A sum of squares for a cluster–Ising model on the complete bipartite graph of 2 + 3 sites

Each site has a spin ½ with Pauli matrices X, Y, Z, and a string is a product of these. Enclose the lowest eigenvalue E₀ of
  (a) H = −2X₁Z₃Z₄Z₅ − 2X₂Z₃Z₄Z₅ − Z₁Z₂X₃ − Z₁Z₂X₄ − Z₁Z₂X₅ − 3Z₁Z₃ − 3Z₁Z₄ − 3Z₁Z₅ − 3Z₂Z₃ − 3Z₂Z₄ − 3Z₂Z₅
  (b) H = −2X₁Z₃Z₄Z₅ − 2X₂Z₃Z₄Z₅ − 2Z₁Z₂X₃ − 2Z₁Z₂X₄ − 2Z₁Z₂X₅ − Y₁Y₃ − Y₁Y₄ − Y₁Y₅ − Y₂Y₃ − Y₂Y₄ − Y₂Y₅
  (c) H = −X₁Z₃Z₄Z₅ − X₂Z₃Z₄Z₅ − Z₁Z₂X₃ − Z₁Z₂X₄ − Z₁Z₂X₅ + Z₁Z₃ + Z₁Z₄ + Z₁Z₅ + Z₂Z₃ + Z₂Z₄ + Z₂Z₅

Bounds are rounded outwards (lower ones down, upper ones up). Unless stated otherwise, percentages come from the rounded numbers as printed.

(a) Giving each term its own lowest eigenvalue, E₀ ≥ −25. The aim is to write the energy as a constant plus squares A†A, whose means cannot be negative. H is unchanged by the site permutations (3 4 5), (1 2) and (3 4). Average the ground state over the group that these generate, and write ≃ between operators that then have equal means. Then H ≃ −4X₁Z₃Z₄Z₅ − 3Z₁Z₂X₃ − 18Z₁Z₃. In A†A, two strings with real coefficients leave a cross term only if they commute, and a relative factor i reverses that. Take
  A₁ = 9Z₄ − 10Z₁ − 2iZ₁Z₂Y₄ + 2iY₁Z₃Z₄Z₅
    A₁†A₁ = 189 − 180Z₁Z₄ − 36Z₁Z₂X₄ − 40X₁Z₃Z₄Z₅ − 8X₁Z₂Z₃X₄Z₅ ≃ 189 − 180Z₁Z₃ − 36Z₁Z₂X₃ − 40X₁Z₃Z₄Z₅ − 8Z₁X₂Z₃Z₄X₅
  A₂ = Z₅ − 4iY₂Z₄ − Z₁X₅ − 4X₂Z₃Z₄
    A₂†A₂ = 34 − 8X₂Z₃Z₄Z₅ − 32Z₂Z₃ + 8Z₁X₂Z₃Z₄X₅ ≃ 34 − 8X₁Z₃Z₄Z₅ − 32Z₁Z₃ + 8Z₁X₂Z₃Z₄X₅
Let W = A₁†A₁ + A₂†A₂, and compare it with the energy term by term:
operator | coefficient in W | in 12H
X₁Z₃Z₄Z₅ | −40 − 8 = −48 | −48
Z₁Z₂X₃ | −36 | −36
Z₁Z₃ | −180 − 32 = −212 | −216
Z₁X₂Z₃Z₄X₅ | −8 + 8 = 0 | 0
1 | 189 + 34 = 223 | 0
So 12H ≃ W − 223 − 4Z₁Z₃. As ⟨W⟩ ≥ 0 and no string's mean exceeds 1 in size, E₀ ≥ (−223 − 4)/12 = −227/12 ≥ −18.9167.

For an upper bound, take these blocks side by side (unnormalized, with Z = 1 on ↑):
  |↑↓↓⟩ + |↓↑↓⟩ − |↓↓↑⟩ − 7|↓↓↓⟩ on sites 1, 2 and 3, with ⟨Z₁⟩ = ⟨Z₂⟩ = −25/26, ⟨X₁Z₃⟩ = ⟨X₂Z₃⟩ = ⟨Z₁Z₂X₃⟩ = 7/26, ⟨Z₁Z₂⟩ = ⟨Z₁Z₃⟩ = ⟨Z₂Z₃⟩ = 12/13
  |↓↓⟩ on sites 4 and 5, with ⟨X₄⟩ = ⟨X₅⟩ = 0, ⟨Z₄⟩ = ⟨Z₅⟩ = −1, ⟨Z₄Z₅⟩ = 1
A term's mean is the product of its parts' means in the blocks. This gives ⟨H⟩ = −2·(7/26) − 2·(7/26) − 7/26 − 3·(12/13) − 3·(−25/26)·(−1) − 3·(−25/26)·(−1) − 3·(12/13) − 3·(−25/26)·(−1) − 3·(−25/26)·(−1) = −479/26 ≤ −18.4230.

Hence −18.9167 ≤ E₀ ≤ −18.4230, a gap of 2.7% of the trial energy's depth below the spectrum's mean (at 0). Numerically (uncertified) E₀ ≈ −18.7033, so the upper bound has 57% of the slack. Of the unrounded lower bound's slack in the ground state, in shares rounded to add up, the squares in turn hold 43%, 51%, and the leftover terms 6%.

(b) Term by term, E₀ ≥ −16. Average as before. Then H ≃ −4X₁Z₃Z₄Z₅ − 6Z₁Z₂X₃ − 6Y₁Y₃. Take
  A₁ = 10 − 5Z₁Z₂X₃ − 4Z₁Z₂X₄ − 3Y₁Y₅ − 3Y₂Y₅
    A₁² = 159 − 100Z₁Z₂X₃ − 80Z₁Z₂X₄ − 60Y₁Y₅ − 60Y₂Y₅ + 40X₃X₄ + 18Y₁Y₂ ≃ 159 − 180Z₁Z₂X₃ − 120Y₁Y₃ + 40X₃X₄ + 18Y₁Y₂
  A₂ = 4 − Y₁Y₄ − Y₂Y₄ − 3X₃X₄
    A₂² = 27 − 8Y₁Y₄ − 8Y₂Y₄ − 24X₃X₄ + 2Y₁Y₂ ≃ 27 − 16Y₁Y₃ − 24X₃X₄ + 2Y₁Y₂
  A₃ = 6 − 6X₂Z₃Z₄Z₅ − 2Y₁Y₃ − Y₁Y₂
    A₃² = 77 − 72X₂Z₃Z₄Z₅ − 24Y₁Y₃ − 12Y₁Y₂ + 4Y₂Y₃ ≃ 77 − 72X₁Z₃Z₄Z₅ − 20Y₁Y₃ − 12Y₁Y₂
Let W = 3A₁² + 5A₂² + 5A₃²:
operator | in W | in 90H
X₁Z₃Z₄Z₅ | 5·(−72) = −360 | −360
Z₁Z₂X₃ | 3·(−180) = −540 | −540
Y₁Y₃ | 3·(−120) + 5·(−16) + 5·(−20) = −540 | −540
X₃X₄ | 3·40 + 5·(−24) = 0 | 0
Y₁Y₂ | 3·18 + 5·2 + 5·(−12) = 4 | 0
1 | 3·159 + 5·27 + 5·77 = 997 | 0
So 90H ≃ W − 997 − 4Y₁Y₂. Thus E₀ ≥ (−997 − 4)/90 = −1001/90 ≥ −11.1223.

For an upper bound, take the state with Z₁Z₂X₃ = Z₁Z₂X₄ = Z₁Z₂X₅ = X₁Z₃Z₄Z₅ = X₂Z₃Z₄Z₅ = 1. Only products of the fixed strings have nonzero means, so ⟨Y₁Y₃⟩ = ⟨Y₁Y₄⟩ = ⟨Y₁Y₅⟩ = ⟨Y₂Y₃⟩ = ⟨Y₂Y₄⟩ = ⟨Y₂Y₅⟩ = 0. This gives ⟨H⟩ = −2 − 2 − 2 − 2 − 2 = −10.

Hence −11.1223 ≤ E₀ ≤ −10, a gap of 11% of the trial energy's depth below the spectrum's mean (at 0). Numerically E₀ ≈ −10.5963, so the upper bound has 53% of the slack. The squares hold 41%, 18%, 34%, and the leftover terms 7%.

(c) Term by term, E₀ ≥ −11. Average as before. Then H ≃ −2X₁Z₃Z₄Z₅ − 3Z₁Z₂X₃ + 6Z₁Z₃. Take
  A₁ = 3Z₁Z₃ + 2iY₂Z₃Z₄ − 2X₁X₂ + 4Z₁Z₂ + 2iX₂Z₃Z₄Y₅
    A₁†A₁ = 37 + 24Z₂Z₃ + 8X₁Z₂Z₃Z₄ + 16Z₁X₂Z₃Z₄ + 16Y₁Y₂ − 16Z₁Y₂Z₃Z₄Y₅ ≃ 37 + 24Z₁Z₃ + 24Z₁X₂Z₃Z₄ + 16Y₁Y₂ − 16Y₁Z₂Y₃Z₄Z₅
  A₂ = 9Z₅ + 7Z₂ − 4iZ₁Z₂Y₅ + 2iY₁Z₃Z₄Z₅ − 2iY₂Z₃Z₄Z₅ − X₁Z₃Z₄
    A₂†A₂ = 155 + 126Z₂Z₅ − 72Z₁Z₂X₅ − 18X₁Z₃Z₄Z₅ − 28X₂Z₃Z₄Z₅ − 14X₁Z₂Z₃Z₄ − 16X₁Z₂Z₃Z₄X₅ + 16Z₁X₂Z₃Z₄X₅ + 8Y₁Z₂Z₃Z₄Y₅ − 8Y₁Y₂ + 4Z₁Z₅ ≃ 155 + 130Z₁Z₃ − 72Z₁Z₂X₃ − 46X₁Z₃Z₄Z₅ − 14Z₁X₂Z₃Z₄ + 8Y₁Z₂Y₃Z₄Z₅ − 8Y₁Y₂
Let W = A₁†A₁ + 2A₂†A₂:
operator | in W | in 48H
X₁Z₃Z₄Z₅ | 2·(−46) = −92 | −96
Z₁Z₂X₃ | 2·(−72) = −144 | −144
Z₁Z₃ | 24 + 2·130 = 284 | 288
Z₁X₂Z₃Z₄ | 24 + 2·(−14) = −4 | 0
Y₁Y₂ | 16 + 2·(−8) = 0 | 0
Y₁Z₂Y₃Z₄Z₅ | −16 + 2·8 = 0 | 0
1 | 37 + 2·155 = 347 | 0
So 48H ≃ W − 347 − 4X₁Z₃Z₄Z₅ + 4Z₁Z₃ + 4Z₁X₂Z₃Z₄. Thus E₀ ≥ (−347 − 4 − 4 − 4)/48 = −359/48 ≥ −7.4792.

For an upper bound, take these blocks side by side:
  |↑↑⟩ + 7|↓↑⟩ + |↓↓⟩ on sites 1 and 5, with ⟨Z₁⟩ = −49/51, ⟨Z₅⟩ = 49/51, ⟨X₁Z₅⟩ = 14/51, ⟨Z₁X₅⟩ = −14/51, ⟨Z₁Z₅⟩ = −47/51
  |↑↑↑⟩ + 6|↓↑↑⟩ + |↓↑↓⟩ + |↓↓↑⟩ on sites 2, 3 and 4, with ⟨Z₂⟩ = −37/39, ⟨Z₃⟩ = ⟨Z₄⟩ = 37/39, ⟨Z₂X₃⟩ = ⟨Z₂X₄⟩ = −4/13, ⟨Z₂Z₃⟩ = ⟨Z₂Z₄⟩ = −35/39, ⟨Z₃Z₄⟩ = 35/39, ⟨X₂Z₃Z₄⟩ = 4/13
This gives ⟨H⟩ = −(14/51)·(35/39) − (4/13)·(49/51) − (−49/51)·(−4/13) − (−49/51)·(−4/13) − (−14/51)·(−37/39) + (−49/51)·(37/39) + (−49/51)·(37/39) − 47/51 − 35/39 − 35/39 + (−37/39)·(49/51) = −4538/663 ≤ −6.8446.

Hence −7.4792 ≤ E₀ ≤ −6.8446, a gap of 9.3% of the trial energy's depth below the spectrum's mean (at 0). Numerically E₀ ≈ −7.1800, so the upper bound has 53% of the slack. The squares hold 32%, 27%, and the leftover terms 41%.